Three-spin clusters in a Heisenberg magnet on a Möbius ladder of four rungs

Site i has spin sᵢ and spin vector Sᵢ (ħ = 1). Enclose the lowest eigenvalue E₀ of
  (a) H = S₁·S₂ + 3S₁·S₅ + S₁·S₈ + S₂·S₃ + 3S₂·S₆ + S₃·S₄ + 3S₃·S₇ + S₄·S₅ + 3S₄·S₈ + S₅·S₆ + S₆·S₇ + S₇·S₈, with all spins 1/2
  (b) H = −S₁·S₂ + 3S₁·S₅ − S₁·S₈ − S₂·S₃ + 3S₂·S₆ − S₃·S₄ + 3S₃·S₇ − S₄·S₅ + 3S₄·S₈ − S₅·S₆ − S₆·S₇ − S₇·S₈, with all spins 1/2
  (c) H = −S₁·S₂ + S₁·S₅ − S₁·S₈ − S₂·S₃ + S₂·S₆ − S₃·S₄ + S₃·S₇ − S₄·S₅ + S₄·S₈ − S₅·S₆ − S₆·S₇ − S₇·S₈, with all spins 1/2

Bounds are rounded outwards (lower ones down, upper ones up). Percentages come from the rounded numbers as printed.

(a) Giving each term its own lowest eigenvalue, E₀ ≥ −15. On the doublets of three spins ½, the swaps 2Sᵢ·Sⱼ + ½ act as reflections in mirrors 60° apart. So a cluster with couplings u, v, w has the levels −(u + v + w)/4 ± R/2, with R² = u² + v² + w² − uv − uw − vw, and a quartet at (u + v + w)/4. Split H into these parts:
  S₁·S₂ + (3/2)S₁·S₅ has R² = 1 + 9/4 − 3/2 = 7/4, minimum −5/8 − √7/4
  (3/2)S₁·S₅ + S₁·S₈ has R² = 9/4 + 1 − 3/2 = 7/4, minimum −5/8 − √7/4
  S₂·S₃ + (3/2)S₂·S₆ has R² = 7/4, minimum −5/8 − √7/4
  (3/2)S₂·S₆ + S₅·S₆ has R² = 7/4, minimum −5/8 − √7/4
  S₃·S₄ + (3/2)S₃·S₇ has R² = 7/4, minimum −5/8 − √7/4
  (3/2)S₃·S₇ + S₆·S₇ has R² = 7/4, minimum −5/8 − √7/4
  S₄·S₅ + (3/2)S₄·S₈ has R² = 7/4, minimum −5/8 − √7/4
  (3/2)S₄·S₈ + S₇·S₈ has R² = 7/4, minimum −5/8 − √7/4
The shared terms add up: 3/2 + 3/2 = 3 for S₁·S₅, S₂·S₆, S₃·S₇, S₄·S₈. So E₀ ≥ −5 − 2√7 ≥ −10.2916.

For an upper bound, take a + 4b + c + d, where a = (1,2)(3,7)(4,8)(5,6), b = (1,5)(2,6)(3,7)(4,8), c = (1,5)(2,3)(4,8)(6,7), d = (1,5)(2,6)(3,4)(7,8) are products of singlets (↑↓ − ↓↑)/√2. Between two of them, Sᵢ·Sⱼ is −3/4 or 3/4 times the overlap if their bonds link i to j in an odd or even number of steps, and otherwise 0. So
  ⟨a|H|a⟩ = (3/4)(−1 − 3 − 3 − 1) = −6
  ⟨a|b⟩ = 1/2, ⟨a|H|b⟩ = (3/8)(−1 − 3 − 3 − 3 − 3 − 1) = −21/4
  ⟨a|c⟩ = 1/4, ⟨a|H|c⟩ = (3/16)(−1 − 3 − 1 − 3 − 3 − 3 − 1 − 1) = −3
  ⟨a|d⟩ = 1/4, ⟨a|H|d⟩ = (3/16)(−1 − 3 − 3 − 1 − 3 − 3 − 1 − 1) = −3
  ⟨b|H|b⟩ = (3/4)(−3 − 3 − 3 − 3) = −9
  ⟨b|c⟩ = 1/2, ⟨b|H|c⟩ = (3/8)(−3 − 1 − 3 − 3 − 3 − 1) = −21/4
  ⟨b|d⟩ = 1/2, ⟨b|H|d⟩ = (3/8)(−3 − 3 − 1 − 3 − 3 − 1) = −21/4
  ⟨c|H|c⟩ = (3/4)(−3 − 1 − 3 − 1) = −6
  ⟨c|d⟩ = 1/4, ⟨c|H|d⟩ = (3/16)(−3 − 1 − 3 − 1 − 3 − 3 − 1 − 1) = −3
  ⟨d|H|d⟩ = (3/4)(−3 − 3 − 1 − 1) = −6
and ⟨H⟩ = [−6 + 8·(−21/4) + 2·(−3) + 2·(−3) + 16·(−9) + 8·(−21/4) + 8·(−21/4) − 6 + 2·(−3) − 6]/[1 + 8·(1/2) + 2·(1/4) + 2·(1/4) + 16 + 8·(1/2) + 8·(1/2) + 1 + 2·(1/4) + 1] = −612/65 ≤ −9.4153.

Hence −10.2916 ≤ E₀ ≤ −9.4153, a gap of 9.3% of the trial energy's depth below the spectrum's mean (at 0). Numerically (uncertified) E₀ ≈ −9.5492, so the lower bound has 85% of the slack.

(b) Term by term, E₀ ≥ −11. Split H into these parts:
  −S₁·S₂ + (3/2)S₁·S₅ has R² = 1 + 9/4 + 3/2 = 19/4, minimum −1/8 − √19/4
  (3/2)S₁·S₅ − S₁·S₈ has R² = 9/4 + 1 + 3/2 = 19/4, minimum −1/8 − √19/4
  −S₂·S₃ + (3/2)S₂·S₆ has R² = 19/4, minimum −1/8 − √19/4
  (3/2)S₂·S₆ − S₅·S₆ has R² = 19/4, minimum −1/8 − √19/4
  −S₃·S₄ + (3/2)S₃·S₇ has R² = 19/4, minimum −1/8 − √19/4
  (3/2)S₃·S₇ − S₆·S₇ has R² = 19/4, minimum −1/8 − √19/4
  −S₄·S₅ + (3/2)S₄·S₈ has R² = 19/4, minimum −1/8 − √19/4
  (3/2)S₄·S₈ − S₇·S₈ has R² = 19/4, minimum −1/8 − √19/4
Here 3/2 + 3/2 = 3 for S₁·S₅, S₂·S₆, S₃·S₇, S₄·S₈. So E₀ ≥ −1 − 2√19 ≥ −9.7178.

For an upper bound, take a + 5b, where a = (1,4)(2,6)(3,7)(5,8), b = (1,5)(2,6)(3,7)(4,8). So
  ⟨a|H|a⟩ = (3/4)(−3 − 3) = −9/2
  ⟨a|b⟩ = 1/2, ⟨a|H|b⟩ = (3/8)(−3 − 1 − 3 − 3 − 1 − 3) = −21/4
  ⟨b|H|b⟩ = (3/4)(−3 − 3 − 3 − 3) = −9
and ⟨H⟩ = [−9/2 + 10·(−21/4) + 25·(−9)]/[1 + 10·(1/2) + 25] = −282/31 ≤ −9.0967.

Hence −9.7178 ≤ E₀ ≤ −9.0967, a gap of 6.8% of the trial energy's depth below the spectrum's mean (at 0). Numerically E₀ ≈ −9.4090, so the upper bound has 50% of the slack.

(c) Term by term, E₀ ≥ −5. Split H into these parts:
  −S₁·S₂ + (1/2)S₁·S₅ has R² = 1 + 1/4 + 1/2 = 7/4, minimum 1/8 − √7/4
  (1/2)S₁·S₅ − S₄·S₅ has R² = 1/4 + 1 + 1/2 = 7/4, minimum 1/8 − √7/4
  −S₁·S₈ + (1/2)S₄·S₈ has R² = 7/4, minimum 1/8 − √7/4
  −S₂·S₃ + (1/2)S₃·S₇ has R² = 7/4, minimum 1/8 − √7/4
  (1/2)S₂·S₆ − S₅·S₆ has R² = 7/4, minimum 1/8 − √7/4
  (1/2)S₂·S₆ − S₆·S₇ has R² = 7/4, minimum 1/8 − √7/4
  −S₃·S₄ + (1/2)S₄·S₈ has R² = 7/4, minimum 1/8 − √7/4
  (1/2)S₃·S₇ − S₇·S₈ has R² = 7/4, minimum 1/8 − √7/4
Here 1/2 + 1/2 = 1 for S₁·S₅, S₄·S₈, S₃·S₇, S₂·S₆. So E₀ ≥ 1 − 2√7 ≥ −4.2916.

For an upper bound, take a + 2b + c + d, where a = (1,4)(2,6)(3,7)(5,8), b = (1,5)(2,6)(3,7)(4,8), c = (1,5)(2,6)(3,8)(4,7), d = (1,5)(2,7)(3,6)(4,8). So
  ⟨a|H|a⟩ = (3/4)(−1 − 1) = −3/2
  ⟨a|b⟩ = 1/2, ⟨a|H|b⟩ = (3/8)(−1 − 1 − 1 − 1 − 1 − 1) = −9/4
  ⟨a|c⟩ = 1/4, ⟨a|H|c⟩ = (3/16)(−1 − 1 − 1 − 1 − 1 − 1 − 1 − 1) = −3/2
  ⟨a|d⟩ = 1/4, ⟨a|H|d⟩ = (3/16)(−1 − 1 − 1 − 1 − 1 − 1 − 1 − 1) = −3/2
  ⟨b|H|b⟩ = (3/4)(−1 − 1 − 1 − 1) = −3
  ⟨b|c⟩ = 1/2, ⟨b|H|c⟩ = (3/8)(−1 − 1 − 1 − 1 − 1 − 1) = −9/4
  ⟨b|d⟩ = 1/2, ⟨b|H|d⟩ = (3/8)(−1 − 1 − 1 − 1 − 1 − 1) = −9/4
  ⟨c|H|c⟩ = (3/4)(−1 − 1) = −3/2
  ⟨c|d⟩ = 1/4, ⟨c|H|d⟩ = (3/16)(−1 − 1 − 1 − 1 − 1 − 1 − 1 − 1) = −3/2
  ⟨d|H|d⟩ = (3/4)(−1 − 1) = −3/2
and ⟨H⟩ = [−3/2 + 4·(−9/4) + 2·(−3/2) + 2·(−3/2) + 4·(−3) + 4·(−9/4) + 4·(−9/4) − 3/2 + 2·(−3/2) − 3/2]/[1 + 4·(1/2) + 2·(1/4) + 2·(1/4) + 4 + 4·(1/2) + 4·(1/2) + 1 + 2·(1/4) + 1] = −105/29 ≤ −3.6206.

Hence −4.2916 ≤ E₀ ≤ −3.6206, a gap of 19% of the trial energy's depth below the spectrum's mean (at 0). Numerically E₀ ≈ −3.8219, so the lower bound has 70% of the slack.